Density-matrix conditions for a truncated tetrahedron in the Hubbard model

The 12 sites have one orbital each, and the 18 bonds are 1–2–…–12, 1–3, 1–10, 2–7, 4–12, 5–12, 6–8 and 9–11. The Hamiltonian is H = −t Σ hᵢⱼ + U Σ nᵢ↑nᵢ↓, where hᵢⱼ = Σσ (c†ᵢσ cⱼσ + h.c.) hops along a bond. Here t = 1 and U = 4, so energies are in units of t.

We bound E₀, the lowest energy of this finite lattice model with 12 electrons and any spin, by minimizing ⟨H⟩ under conditions that every two-electron density matrix obeys. The dual solutions are verified in interval arithmetic.

Bounds are rounded outwards (lower ones down, upper ones up). Gaps, gains and their percentages come from the printed numbers.

The one-electron levels are −3, −2 (three times), 0 (twice), 1 (three times) and 2 (three times), so 12 free electrons close a shell below a gap of 1.000. The best determinant found, which breaks spin symmetry with |n↑ − n↓| up to 0.72, gives E₀ ≤ −6.854 and a Lanczos vector of spin 0 over 853,776 determinants gives E₀ ≤ −8.819, a correlation energy of 1.965.

Averaged over spin rotations and the 24 permutations of the sites that preserve H, the one- and two-electron density matrices have 268 distinct entries, which fix ⟨H⟩ and are tied by ⟨Σnᵢ⟩ = 12 and ⟨c†c(Σnᵢ − 12)⟩ = 0. Condition D asks for ⟨A†A⟩ ≥ 0 for every combination A of products cc, which gives blocks of 78 singlet and 66 triplet pairs. Alone, it lets all 66 electron pairs take the ground state of two electrons with the one-body terms divided by 11. That energy is at least −0.5163 for a singlet and −0.4546 for a triplet, so E₀ ≥ 66×(−0.5163) = −34.0758. This puts 10.67 electrons in one orbital.

Q does the same for c†c†, and G for c†c less a constant, with 144 charge and 144 spin operators. T1 and T2 ask for ⟨A†A + AA†⟩ ≥ 0 with A made of ccc or of c†cc, in which three-electron terms cancel. Here their terms lie on at most two sites or on one of the 28 connected triples. Symmetry splits the blocks further.

conditions | largest block | seconds | E₀ ≥ | gap/correlation energy
DQ | 24 | 0.4 | −12.775 | 201%
DG | 36 | 1.1 | −9.924 | 56%
DQG | 36 | 1.3 | −9.713 | 45%
DQG + T1 | 47 | 1.7 | −9.568 | 38%
DQG + T2 terms within a bond | 36 | 1.4 | −9.713 | 45%
DQG + T2 terms on any two sites | 102 | 2.7 | −9.550 | 37%
DQG + T1 + T2 | 144 | 6.6 | −9.323 | 26%

The optima found violate the missing conditions by these lowest eigenvalues, for A with a unit vector of coefficients over distinct products of spin orbitals.

optimum | Q (singlet, triplet) | G (charge, spin) | T1 (spin ½, 3/2) | T2 (spin ½, 3/2)
D | −4.5, −4.5 | −8.8, −53 | −3.5, −2.1 | −16, −15
DQ | imposed | −0.61, −0.63 | −0.11, −0.057 | −0.66, −0.63
DG | −0.090, −0.026 | imposed | −0.039, −0.0059 | −0.065, −0.023
DQG | imposed | imposed | −0.032, −0.0092 | −0.054, −0.023
DQG + T1 | imposed | imposed | imposed | −0.021, −0.025

A most violated T2 operator at the DQG optimum has 0.05%, 90.39% and 9.56% of its weight on one, two and three sites. Of the 0.390 that T1 and T2 gain together, T1 alone brings 37% and T2 within bonds 0%. Taking one block out of DQG lowers its unrounded bound by 0.459 for G's spin block, 0.190 for G's charge block, 0.139 for D's singlets, 0.138 for Q's singlets, 0.016 for Q's triplets and 0.001 for D's triplets. Some of the uncertified optimal moments compare with the symmetry-averaged trial state's as follows.

moment | DQ | DQG | all five | trial state
⟨n₁↑n₁↓⟩ | 0.061 | 0.107 | 0.120 | 0.130
⟨h₁₂⟩ | 0.713 | 0.722 | 0.715 | 0.670
⟨h₁,₁₀⟩ | 1.190 | 1.031 | 1.083 | 1.173
⟨S₁·S₂⟩ | −0.299 | −0.137 | −0.131 | −0.108
⟨S₁·S₁₀⟩ | −0.797 | −0.284 | −0.313 | −0.358
natural occupation 5 | 1.826 | 1.612 | 1.596 | 1.685
natural occupation 6 | 1.826 | 1.612 | 1.596 | 1.685
natural occupation 7 | 0.155 | 0.306 | 0.295 | 0.245
natural occupation 8 | 0.155 | 0.306 | 0.295 | 0.245

As the electron number N varies, the first three rungs give these lower bounds.

N | best determinant | trial spin | E₀ ≤ | DQ | DG | DQG | last gap/correlation energy
8 | −12.666 | 0 | −14.255 | −16.314 | −14.523 | −14.453 | 12%
9 | −11.446 | 1/2 | −13.226 | −16.279 | −14.158 | −14.036 | 46%
10 | −10.057 | 1 | −12.006 | −15.628 | −13.163 | −13.052 | 54%
11 | −8.489 | 1/2 | −10.481 | −14.534 | −11.789 | −11.664 | 59%
12 | −6.854 | 0 | −8.819 | −12.775 | −9.924 | −9.713 | 45%
13 | −4.004 | 1/2 | −5.736 | −9.633 | −7.417 | −6.939 | 69%
14 | −1.043 | 0 | −2.634 | −5.756 | −4.454 | −3.635 | 63%